Delsarte–Yudin bounds for 5 pure states on ℂP³ with the soft-core repulsion 1/(1 + (r/0.8)⁶)

N = 5 pure states of a system with 4 levels act as classical particles. Unit vectors x and y have the distance r = √(1 − |⟨x,y⟩|²). The energy E sums 1/(1 + (r/0.8)⁶) over all 10 pairs, and E₀ is its minimum. Particles may coincide.

Bounds, including those on the energy's second difference in N, are rounded outwards (lower ones down, upper ones up). Gaps and the slack on the trial come from the printed bounds.

Write 1/(1 + (r/0.8)⁶) as f(t), with t = |⟨x,y⟩|². The zonal polynomials of ℂP³ are P₁ = (4t − 1)/3, P₂ = (15t² − 10t + 1)/6, P₃ = (56t³ − 63t² + 18t − 1)/10, P₄ = (210t⁴ − 336t³ + 168t² − 28t + 1)/15, P₅ = (792t⁵ − 1650t⁴ + 1200t³ − 360t² + 40t − 1)/21, … By the addition theorem, each structure factor S_k = 1 + (2/5) Σ_pairs P_k(t) is a sum of squares. For h = Σ c_k P_k,
E = 12.5 c₀ − 2.5 h(1) + Σ_pairs (f − h) + 2.5 Σ_(k≥1) c_k S_k,
so E₀ ≥ 12.5 c₀ − 2.5 h(1) if h ≤ f and c₁, c₂, … ≥ 0. Numerically f = 0.412 + 0.748 P₁ + 0.159 P₂ − 0.290 P₃ − 0.139 P₄ + 0.0644 P₅ + 0.0605 P₆ + … The negative P₃ term rules out h = f.

Linear programs find h, and interval arithmetic proves h ≤ f. The dual optimum (uncertified) gives a particle w partners at each contact point t, and its first negative S_k shows the least degree worth trying next.
degree | t (w) with w ≥ 0.01 | f(t) | lower bound | next S_k ≤ −0.002 (k ≤ 14) | seconds
1 | 0.063 (4) | 0.242 | 2.4135853 | – | 0.05

The best of 300 descents has, numerically, the same distances around every particle. Its pairs lie at t = 1/16 (×10), where f = 0.2414. Its S_k start 0, 1.3, 0.96, 0.95, 1.1, 0.94. Its verified energy gives 2.4135853 ≤ E₀ ≤ 2.4135854. Random positions average 4.120, so the correlation energy (the amount that the upper bound saves) is 1.706. Relative to the correlation energy, the gap is under 0.0001% at degree 1.

A short certificate is exactly
h = 0.3511 + 0.439 P₁,
with h ≤ f proved on 8 subintervals. It has h(1) = 0.7901 against f(1) = 1, so E₀ ≥ 2.4135000. Its slack on the trial is 8.54×10⁻⁵. From unrounded values, the S_k supply under 0.1% of that. The table shares out the rest, assigning the trial's pairs to the nearest local minimum of f − h.
t | P₁ | f | h | pairs | share of slack
0.062 | −0.251 | 0.2411 | 0.2411 | 10 | over 99.9%
1 | 1 | 1.0000 | 0.7901 | 0 | 0%

The same h gives E₀ ≥ 0.17555N² − 0.39505N for every N.
N | lower | upper
3 | 0.394 | 0.624
4 | 1.2286 | 1.2462
5 | 2.4135000 | 2.4135854
6 | 3.9495 | 3.9905
7 | 5.8366 | 5.9063
With the best bounds for 5, this puts E₀(6) − 2E₀(5) + E₀(4) between 0.350 and 0.410.